# Decoupling the two spins with squares of Cholesky vectors: 6 electrons in 5 orbitals of dimethylformamide with its C4–O bond stretched to 1.35 Å

Dimethylformamide (C₃H₇NO, SMILES CN(C)C=O, with its heavy atoms numbered from the left), with its C4–O bond stretched from 1.21 to 1.35 Å. Bond lengths in Å: C4–H12 1.11. We keep 6 electrons in 5 localized RHF/6-31G orbitals, and freeze the other 34. Filled in the mean field: 1 = σ(C4–H12), 2 = π(C4–O), 3 = σ(C4–O). Empty: 4 = σ*(C4–O), 5 = σ*(C4–H12). The exchange integrals (pq|pq) listed below are rounded up, to keep the repulsion positive.

H = Σ h_pq E_pq + ½ Σ (pq|rs) (E_pq E_rs − δ_qr E_ps), where E_pq = a†_p↑ a_q↑ + a†_p↓ a_q↓. It is defined by these rounded integrals, in millihartree, with h_pq = h_qp and (pq|rs) = (qp|rs) = (rs|pq). Any others are zero.
h11 = −2859, h22 = −2797, h33 = −3711, h44 = −2526, h55 = −1974, h13 = −120, h14 = −95, h15 = −318, h34 = 109, h35 = 4, h45 = −70
(11|11) = 701, (11|22) = 315, (11|33) = 398, (11|44) = 412, (11|55) = 643, (22|22) = 607, (22|33) = 591, (22|44) = 567, (22|55) = 320, (33|33) = 806, (33|44) = 722, (33|55) = 409, (44|44) = 696, (44|55) = 421, (55|55) = 640
(12|12) = 9, (13|13) = 12, (14|14) = 22, (15|15) = 160, (23|23) = 58, (24|24) = 29, (25|25) = 6, (34|34) = 188, (35|35) = 16, (45|45) = 23
(11|13) = 10, (11|14) = −13, (11|15) = 16, (11|34) = 87, (11|35) = 25, (11|45) = 9, (22|13) = 3, (22|14) = 27, (22|15) = 59, (22|34) = −111, (22|35) = −11, (22|45) = 5, (33|13) = 9, (33|14) = 36, (33|15) = 100, (33|34) = −63, (33|35) = −17, (44|13) = 6, (44|14) = 27, (44|15) = 103, (44|34) = −58, (44|35) = −15, (44|45) = −4, (55|13) = 6, (55|14) = −13, (55|15) = −6, (55|34) = 84, (55|35) = 19, (55|45) = 4
(12|23) = 6, (12|24) = 5, (12|25) = 5, (13|14) = 13, (13|15) = 13, (13|34) = 13, (13|35) = 10, (13|45) = 12, (14|15) = 8, (14|34) = −10, (14|35) = 10, (14|45) = 16, (15|34) = 37, (15|35) = −7, (15|45) = −14, (23|24) = −14, (23|25) = 3, (24|25) = 3, (34|35) = 5, (34|45) = −12, (35|45) = 16

Proved bounds are rounded outwards, and the gaps between them come from the printed numbers. Means, estimates and other approximate numbers below are rounded one at a time, so a list of them can miss its exact total in the last digit, and one that shows as zero may just be small. The bounds and gains that are used to compare choices come from unrounded coefficients, so a proof with rounded ones can differ from them. Choices that are combined are tuned again together, so their gains do not simply add.

The aim is to bound the lowest energy E of 6 electrons from below. Every level has a state with three electrons of each spin. One spin then has 10 states, against 100 for both together. So the plan is to pay for the repulsion between opposite spins with squares, and to solve what is left for each spin exactly.

## A trial state

H is small enough to diagonalize numerically, so we use the ground state and its energy to choose a short trial state, allowing up to seven configurations and 26 determinants in all. For an upper bound, mix these configurations, where |↑2↓20⟩ means a†_1↑ a†_2↑ a†_2↓ a†_3↓ a†_4↑ a†_4↓ acting on the vacuum, and so on:
φ1 = |22200⟩
φ2 = |22020⟩
φ3 = |02202⟩
φ4 = |↑2↑↓↓⟩ − 2|↑2↓↑↓⟩ + |↑2↓↓↑⟩ + |↓2↑↑↓⟩ − 2|↓2↑↓↑⟩ + |↓2↓↑↑⟩
φ5 = |20220⟩
φ6 = |02022⟩
φ7 = |↑2↓20⟩ − |↓2↑20⟩
The determinant |22200⟩ has the energy −2·2859 − 2·2797 − 2·3711 + 701 + 607 + 806 + 4·315 + 4·398 + 4·591 − 2·9 − 2·12 − 2·58 = −11562. By the Slater–Condon rules, the lower triangle of ⟨φi|H + 11562|φj⟩ is
φ1: 0
φ2: 188, 2258
φ3: 160, 0, 1771
φ4: 222, 150, 150, 25770
φ5: 29, 58, 0, 0, 1257
φ6: 0, 160, 188, 222, 0, 4027
φ7: 20, −176, 0, 378, −12, −14, 4144
Take ψ = 500 φ1 − 41 φ2 − 44 φ3 − 4 φ4 − 9 φ5 + 4 φ6 − 4 φ7. Then ⟨ψ|H + 11562|ψ⟩ = −8134777 and ⟨ψ|ψ⟩ = 253938, so E ≤ −11562 − 8134777/253938 ≤ −11594.0.

## The repulsion between the spins

For one spin, let δn1 be the occupation of orbital 1 less its value in φ1, let T12 = a†_1 a_2 + a†_2 a_1, and so on, and let X_pq be δn_p for p = q and T_pq for p < q. Then
H = −4722 + H↑ + H↓ + C, with C = Σ (pq|rs) X_pq↑ X_rs↓.
Here H↑ has all the terms that act only on up electrons, along with the mean field of the down electrons in φ1, and likewise H↓. Eliminate δn5, since the δn add up to zero, and factorize C by Cholesky's method, each time taking the largest remaining diagonal element among the T that excite φ1. With the vectors rounded, and their weights lowered to keep the rest positive,
C = 186 L1↑ L1↓ + 150 L2↑ L2↓ + 28 L3↑ L3↓ + 20 L4↑ L4↓ + 10 L5↑ L5↓ + 5 L6↑ L6↓ + C′
L1 = T34 + 0.02 δn1 − 1.04 δn2 − 0.78 δn3 − 0.76 δn4 + 0.07 T13 − 0.05 T14 + 0.2 T15 + 0.03 T35 − 0.06 T45
L2 = T15 + 0.14 δn1 + 0.68 δn2 + 0.89 δn3 + 0.9 δn4 + 0.07 T13 + 0.06 T14 − 0.05 T35 − 0.08 T45
L3 = T24 + 0.17 T12 − 0.48 T23 + 0.1 T25
L4 = T14 − 0.05 δn1 + 1.15 δn2 + 1.61 δn3 + 1.18 δn4 + 0.62 T13 + 0.04 T15 − 0.03 T34 + 0.51 T35 + 0.77 T45
L5 = T35 + 0.73 δn1 − 3.01 δn2 − 4.04 δn3 − 3.42 δn4 + 0.37 T13 + 0.05 T14 − 0.1 T15 − 0.03 T34 + 0.77 T45
L6 = T25 + 0.79 T12 + 0.76 T23 + 0.03 T24
Exact elimination shows that the matrix of C′ is positive too, so C′ is a sum of more such terms.

## The plain squares

The square (L↑ + L↓)² shows that L↑ L↓ ≥ −½ L↑² − ½ L↓². Using this for every term cancels the repulsion within each spin too, and leaves each spin the one-electron operator
F = −3630.5 − 483 δn1 − 125.5 δn2 − 661 δn3 + 397 δn4 + 347.5 δn5 − 80 T13 − 4 T14 + 11.5 T15 − 12 T34 − 5 T35 − 50 T45
Its lowest eigenvalue, rounded down and checked in exact arithmetic, gives Onsager's bound, E ≥ −4722 − 2·3630.9 = −11983.8, which is about 389.8 below the upper bound. In φ1, each T_ia from a filled to an empty orbital has ⟨T_ia²⟩ = 1, so these squares have the mean Σ (ia|ia) = 22 + 160 + 29 + 6 + 188 + 16 = 421.

## Squares that nearly vanish

Let A be the anti-Hermitian partner of L, with a†_i a_a − a†_a a_i in place of each such T_ia, and no other terms. Then L + A annihilates φ1. For any w > 0 and any y,
w |L↑ + y A↑ + L↓/4w|² = ½ L↑ L↓ + w |L↑ + y A↑|² + L↓²/16w,
where |B|² = B†B, and the same square with the spins exchanged pays for the other half. The plain square has w = ¼ and y = 0. With y near 1, a larger w lowers φ1 less, but lowers the state that L excites more. Suppose that L has the weight K, and that the state excited by its first T lies Δ above φ1 in F. If nothing else mattered, the best values would be w = √(Δ² + K²)/4K and y = Δ/√(Δ² + K²), and would raise the bound by K + Δ − √(Δ² + K²).

That estimate takes each vector alone, and ignores all other states and terms. The last column is what each really adds to those above it, with every w and y tuned (computed, not proved).

| vector | K | Δ | estimated w | estimated gain | computed gain |
| --- | --- | --- | --- | --- | --- |
| L1 | 186 | 1058 | 1.4 | 169.8 | 171.5 |
| L2 | 150 | 830.5 | 1.4 | 136.6 | 130.5 |
| L3 | 28 | 522.5 | 4.7 | 27.3 | 26.0 |
| L4 | 20 | 880 | 11.0 | 19.8 | 20.6 |
| L5 | 10 | 1008.5 | 25.2 | 10.0 | 9.1 |
| L6 | 5 | 473 | 23.7 | 5.0 | 4.0 |

Treat L1, L2, L3, L4, L5 and L6, and keep the plain squares for the rest. Each spin is then left with the matrix F − Σ K (w |L + y A|² + L²/16w − ½ L²). Rounding can spoil the best w and y, so for a proof we tune them three times, with different safety margins, and keep the best rounded set.
Tuning gives (w, y) = (0.94, 0.95) for L1, (w, y) = (1.14, 0.99) for L2, (w, y) = (1.57, 0.99) for L3, (w, y) = (1.14, 1.02) for L4, (w, y) = (0.65, 1.06) for L5 and (w, y) = (0.87, 1.01) for L6. With one spin's occupations written in a row, the lowest diagonal elements of its matrix are then about
11100: −3449, 11010: −3114, 10110: −3227, 10101: −3297, 01101: −3364, 10011: −3138, 01011: −3110, 00111: −3203
Its lowest eigenvector has a weight of about 0.99 on the mean field, and its lowest eigenvalue is at least −3450.2. So E ≥ −4722 − 2·3450.2 = −11622.4.

The lower bound is at most 28.4 below the upper bound. Evaluating each nonnegative part in ψ shows where that slack lies.

| part | slack |
| --- | --- |
| the squares for L1 | 3.9 |
| the squares for L2 | 1.5 |
| the squares for L3 | 1.6 |
| the squares for L4 | 3.0 |
| the squares for L5 | 2.2 |
| the squares for L6 | 0.8 |
| the plain squares for the rest of C | 8.7 |
| each spin's matrix, above its lowest eigenvalue | 6.7 |

We also tried measuring each X in the squares from a new centre, found by a numerical search. A proof with the new centres raises the bound by only about 1.4, so keep the simpler one.

## Result

So −11622.4 ≤ E ≤ −11594.0 is proved for this Hamiltonian. The window is 28.4 millihartree wide, against the 32 by which the upper bound lies below the mean-field determinant. Diagonalizing in floating point gives E ≈ −11594.8, which isn't part of the proof.

# The same method for one C=N bond and one lone pair of the molecule N=C(N)Cl with its C–N1–H5 angle at 145°

The molecule CH₃ClN₂ (SMILES N=C(N)Cl, with its heavy atoms numbered from the left), with its C–N1–H5 angle set to 145°. Bond lengths in Å: N1–C 1.24. We keep 6 electrons in 5 delocalized RHF/cc-pVDZ orbitals, named by their main parts, and freeze the other 34. Filled in the mean field: 1 = σ(N1–C), 2 = p(Cl) + π(N1–C), 3 = p(Cl) − π(N1–C). Empty: 4 = π*(N1–C), 5 = σ*(N1–C). The exchange integrals (pq|pq) listed below are rounded up, to keep the repulsion positive.

H = Σ h_pq E_pq + ½ Σ (pq|rs) (E_pq E_rs − δ_qr E_ps), where E_pq = a†_p↑ a_q↑ + a†_p↓ a_q↓. It is defined by these rounded integrals, in millihartree, with h_pq = h_qp and (pq|rs) = (qp|rs) = (rs|pq). Any others are zero.
h11 = −3486, h22 = −2230, h33 = −2179, h44 = −2082, h55 = −1950, h12 = −5, h13 = −5, h15 = −97, h23 = 322, h24 = 32, h25 = −4, h34 = 88, h35 = −4
(11|11) = 834, (11|22) = 402, (11|33) = 420, (11|44) = 536, (11|55) = 751, (22|22) = 372, (22|33) = 368, (22|44) = 366, (22|55) = 395, (33|33) = 378, (33|44) = 364, (33|55) = 409, (44|44) = 514, (44|55) = 548, (55|55) = 736
(12|12) = 37, (13|13) = 43, (14|14) = 26, (15|15) = 161, (23|23) = 155, (24|24) = 70, (25|25) = 17, (34|34) = 74, (35|35) = 18, (45|45) = 44
(11|12) = 3, (11|13) = 3, (11|15) = 47, (11|23) = −177, (11|24) = −9, (11|25) = 2, (11|34) = −44, (11|35) = 2, (22|12) = 1, (22|23) = 6, (22|24) = −2, (22|34) = 6, (33|13) = 1, (33|15) = 28, (33|23) = −14, (33|24) = 23, (33|34) = −19, (44|12) = 1, (44|13) = 1, (44|15) = −15, (44|23) = −116, (44|24) = −41, (44|25) = 1, (44|34) = −7, (44|35) = 1, (55|12) = 2, (55|13) = 3, (55|15) = 38, (55|23) = −162, (55|24) = −15, (55|25) = 2, (55|34) = −40, (55|35) = 2
(12|13) = −39, (12|14) = −2, (12|15) = 1, (12|23) = −2, (12|35) = −5, (12|45) = 36, (13|14) = −1, (13|15) = 1, (13|23) = −1, (13|25) = −3, (13|34) = −1, (13|35) = 8, (13|45) = −37, (14|25) = 20, (14|35) = −20, (14|45) = −8, (15|23) = −38, (15|24) = 77, (15|25) = 1, (15|34) = −80, (15|35) = 1, (23|24) = −6, (23|25) = −1, (23|34) = 59, (23|35) = −2, (24|34) = −60, (25|34) = −1, (25|35) = −16, (25|45) = −4, (34|35) = −1, (35|45) = −1

The aim is to bound the lowest energy E of 6 electrons from below. Every level has a state with three electrons of each spin. One spin then has 10 states, against 100 for both together.

## A trial state

H is small enough to diagonalize numerically, so we use the ground state and its energy to choose a short trial state, allowing up to seven configurations and 26 determinants in all. For an upper bound, mix these configurations, where |2↑↓20⟩ means a†_1↑ a†_1↓ a†_2↑ a†_3↓ a†_4↑ a†_4↓ acting on the vacuum, and so on:
φ1 = |22200⟩
φ2 = |↑2↑↓↓⟩ − 2|↑2↓↑↓⟩ + |↑2↓↓↑⟩ + |↓2↑↑↓⟩ − 2|↓2↑↓↑⟩ + |↓2↓↑↑⟩
φ3 = |↑↑2↓↓⟩ − 2|↑↓2↑↓⟩ + |↑↓2↓↑⟩ + |↓↑2↑↓⟩ − 2|↓↑2↓↑⟩ + |↓↓2↑↑⟩
φ4 = |02202⟩
φ5 = |2↑↓20⟩ − |2↓↑20⟩
φ6 = |22020⟩
φ7 = |20220⟩
The determinant |22200⟩ has the energy −2·3486 − 2·2230 − 2·2179 + 834 + 372 + 378 + 4·402 + 4·420 + 4·368 − 2·37 − 2·43 − 2·155 = −9916. By the Slater–Condon rules, the lower triangle of ⟨φi|H + 9916|φj⟩ is
φ1: 0
φ2: −480, 24708
φ3: 462, −90, 25572
φ4: 161, −258, 246, 2992
φ5: 120, −246, 258, 0, 2428
φ6: 74, −258, 0, 0, −318, 990
φ7: 70, 0, 246, 0, −358, 155, 1142
Take ψ = 200 φ1 + 3 φ2 − 3 φ3 − 10 φ4 − 13 φ5 − 15 φ6 − 13 φ7. Then ⟨ψ|H + 9916|ψ⟩ = −1699594 and ⟨ψ|ψ⟩ = 41048, so E ≤ −9916 − 1699594/41048 ≤ −9957.4.

## The repulsion between the spins

For one spin, let δn1 be the occupation of orbital 1 less its value in φ1, let T12 = a†_1 a_2 + a†_2 a_1, and so on, and let X_pq be δn_p for p = q and T_pq for p < q. Then
H = −3964 + H↑ + H↓ + C, with C = Σ (pq|rs) X_pq↑ X_rs↓.
Eliminate δn5, since the δn add up to zero, and factorize C by Cholesky's method, each time taking the largest remaining diagonal element among the T that excite φ1. Stop when that element is 2 millihartree or less. With the vectors rounded, and their weights lowered to keep the rest positive,
C = 147 L1↑ L1↓ + 36 L2↑ L2↓ + 25 L3↑ L3↓ + 20 L4↑ L4↓ + 3 L5↑ L5↓ + C′
L1 = T15 + 0.06 δn1 − 0.24 δn2 − 0.06 δn3 − 0.33 δn4 + 0.01 T12 + 0.01 T13 − 0.24 T23 + 0.48 T24 + 0.01 T25 − 0.5 T34 + 0.01 T35
L2 = T34 + 0.01 δn1 + 0.76 δn2 + 0.45 δn3 + 0.23 δn4 + 0.02 T12 − 0.01 T13 − 0.17 T15 + 1.11 T23 − 0.66 T24 − 0.01 T25 − 0.01 T35
L3 = T14 − 0.08 T12 − 0.04 T13 + 0.77 T25 − 0.77 T35 − 0.31 T45
L4 = T24 + 0.1 δn1 + 2.35 δn2 + 2.59 δn3 + 0.13 δn4 − 0.01 T12 − 0.05 T13 + 0.12 T15 + 1.82 T23 − 0.05 T25 − 0.05 T34 − 0.05 T35
L5 = T35 + 0.31 δn2 + 0.27 δn3 − 0.1 δn4 − 2.11 T12 + 2.3 T13 − 0.24 T14 − 0.13 T15 + 0.18 T23 + 0.02 T24 − 0.4 T25 + 0.01 T34 − 2.24 T45
Exact elimination shows that the matrix of C′ is positive too, so C′ is a sum of more such terms.

## The plain squares

The square (L↑ + L↓)² shows that L↑ L↓ ≥ −½ L↑² − ½ L↓². Using this for every term cancels the repulsion within each spin too, and leaves each spin the one-electron operator
F = −3159 − 724.5 δn1 − 271.5 δn2 − 181 δn3 + 86 δn4 + 672 δn5 + T12 + 1.5 T13 + 0.5 T14 + 10.5 T15 + 13.5 T23 + 51 T24 − 0.5 T25 − 9 T34 − T35 + 0.5 T45
Its lowest eigenvalue, rounded down and checked in exact arithmetic, gives Onsager's bound, E ≥ −3964 − 2·3166.4 = −10296.8, which is about 339.4 below the upper bound. In φ1, each T_ia from a filled to an empty orbital has ⟨T_ia²⟩ = 1, so these squares have the mean Σ (ia|ia) = 26 + 161 + 70 + 17 + 74 + 18 = 366.

## Squares that nearly vanish

The last column is what each really adds to those above it, with every w and y tuned (computed, not proved).

| vector | K | Δ | estimated w | estimated gain | computed gain |
| --- | --- | --- | --- | --- | --- |
| L1 | 147 | 1396.5 | 2.4 | 139.3 | 170.2 |
| L2 | 36 | 267 | 1.9 | 33.6 | 37.5 |
| L3 | 25 | 810.5 | 8.1 | 24.6 | 55.4 |
| L4 | 20 | 357.5 | 4.5 | 19.4 | 12.9 |
| L5 | 3 | 853 | 71.1 | 3.0 | 0.7 |

Treat L1, L2, L3 and L4, and keep the plain squares for the rest.
Tuning gives (w, y) = (0.56, 0.92) for L1, (w, y) = (0.41, 0.94) for L2, (w, y) = (3.1, 1.11) for L3 and (w, y) = (0.49, 0.92) for L4. With one spin's occupations written in a row, the lowest diagonal elements of its matrix are then about
11100: −3025, 11010: −2968, 10110: −2873, 01110: −2679, 11001: −2501, 10101: −2410, 10011: −2610, 01011: −2410
Its lowest eigenvector has a weight of about 0.88 on the mean field, and its lowest eigenvalue is at least −3028.4. So E ≥ −3964 − 2·3028.4 = −10020.8.

The lower bound is at most 63.4 below the upper bound.

| part | slack |
| --- | --- |
| the squares for L1 | 16.3 |
| the squares for L2 | 6.0 |
| the squares for L3 | 2.3 |
| the squares for L4 | 3.3 |
| the plain squares for the rest of C | 22.0 |
| each spin's matrix, above its lowest eigenvalue | 13.3 |
| rounding of the total and of the rows above | 0.2 |

We also tried measuring each X in the squares from a new centre, found by a numerical search. It was still not worth treating any other vector. A proof with the new centres raises the bound by only about 9.4, so keep the simpler one.

## Result

So −10020.8 ≤ E ≤ −9957.4 is proved for this Hamiltonian. The window is 63.4 millihartree wide, against the 41.4 by which the upper bound lies below the mean-field determinant. Diagonalizing in floating point gives E ≈ −9960.1, which isn't part of the proof.